Delsarte–Yudin and Cohn–Woo three-point bounds for 46 axes on ℝP¹¹ with the Gaussian core exp(−3r²)

N = 46 undirected axes in ℝ¹² act as classical particles. Two at an angle θ have the distance r = sin θ. The energy E sums exp(−3r²) over all 1035 pairs, and E₀ is its minimum.

Bounds are rounded outwards (lower ones down, upper ones up). The percentages that pairs and triples leave or close come from the printed bounds.

With t = cos²θ, a pair has f(t) = exp(3t − 3). The zonal polynomials of ℝP¹¹ are P₁ = (12t − 1)/11, P₂ = (224t² − 84t + 3)/143, P₃ = (384t³ − 288t² + 48t − 1)/143, P₄ = (12672t⁴ − 14784t³ + 5040t² − 504t + 7)/2431, … By the addition theorem, each structure factor S_k = 1 + (1/23) Σ_pairs P_k(t) is a sum of squares. For h = Σ c_k P_k,
E = 1058 c₀ − 23 h(1) + Σ_pairs (f − h) + 23 Σ_(k≥1) c_k S_k,
so E₀ ≥ 1058 c₀ − 23 h(1) if h ≤ f and c₁, c₂, … ≥ 0.

Where should h touch f? The uniform moments are ⟨t^j⟩ = 1/12, 1/56, … If S₁ to S_m vanished, a particle's 45 partners would have Σ t^j = 46⟨t^j⟩ − 1 = 17/6, −5/28, … up to j = m. Rule m, the Gauss or Radau quadrature for these sums, puts w partners at each root t of a polynomial. As f's derivatives are nonnegative, its Hermite interpolant there is an h ≤ f. Each has c_k ≥ 0, and proves E₀ ≥ 23 Σ w f. The last column is the rule's own 1 + Σ w P_(m+1)(t), which no real configuration can make negative. All entries are calculated from the unrounded t and w.
m | polynomial | t (w) | f(t) | lower bound | S_(m+1)
1 | 270t − 17 | 0.063 (45) | 0.06014 | 62.242 | 0.56
At m = 2, the rule has a root outside (0, 1). Rule 1 has S₃ = 1.3, S₄ = 0.85, S₅ = 1.1, S₆ = 0.98, S₇ = 1.0, and nothing negative up to k = 12, so by duality those degrees add nothing.

The tangent at t = 0.06 is, to 6 decimals,
h = 0.059606 + 0.178818(t − 0.06)
= 0.048877 + 0.178818t
= 0.063778 + 0.163916 P₁.
Here f − h = (t − 0.06)² f⁽²⁾(ξ)/2 ≥ 0, h(1) = 0.22769 and E₀ ≥ 62.24.

Rule 1 needs equiangular axes with Σ_z (x·z)(z·y) = (23/6) x·y. Among the 44 triangles on a pair, positive minus negative products of cosines would number (11/6)/√t = 7.3063, so 25.6532 would be positive, which isn't an integer. About one particle, each of its partners would see others at azimuthal cosines 0.201 (×25.653), −0.335 (×18.347), so (from the unrounded values) their structure factors on S¹⁰ would start 0, 0, 0.67, 0.53, 1.33, 1.31.

For three distinct particles x, y, z let u = x·y, v = x·z, p = y·z − uv and q = (1 − u²)(1 − v²). The zonal polynomials of the azimuths about x become Q₀ = 1, Q₁ = p, Q₂ = (11p² − q)/10, Q₃ = (13p³ − 3pq)/10, Q₄ = (65p⁴ − 26p²q + q²)/40, Q₅ = (17p⁵ − 10p³q + pq²)/8, … Averaged over triples, for i, j of the parity of k, M_k[i, j] = 44⟨u^i v^j Q_k⟩ + ⟨u^(i+j) (1 − u²)^k⟩ is positive semidefinite, by the same addition theorem, and the Gram determinant requires q ≥ p². A semidefinite program adds this up to total degree D, and interval arithmetic verifies its bound (D = 20 lost precision and is left out).
D | moments | nearest shells t (w) with w > 0.06, uncertified | lower bound | seconds
8 | 14 | 0.06 (45) | no gain | 0.4
12 | 33 | 0.06 (45) | no gain | 0.8
16 | 63 | 0.06 (45) | no gain | 2.2

The best of 1000 numerical descents has, numerically, 46 inequivalent sites, with t from 0 to 0.149. Its verified energy gives 62.242 ≤ E₀ ≤ 62.433. Random positions average 70.359, so the correlation energy (the amount that the upper bound saves) is 7.926. Pairs alone leave 2.4% of the correlation energy. Triples close 0% of that at D = 8, 0% at D = 12 and 0% at D = 16, leaving 2.4%.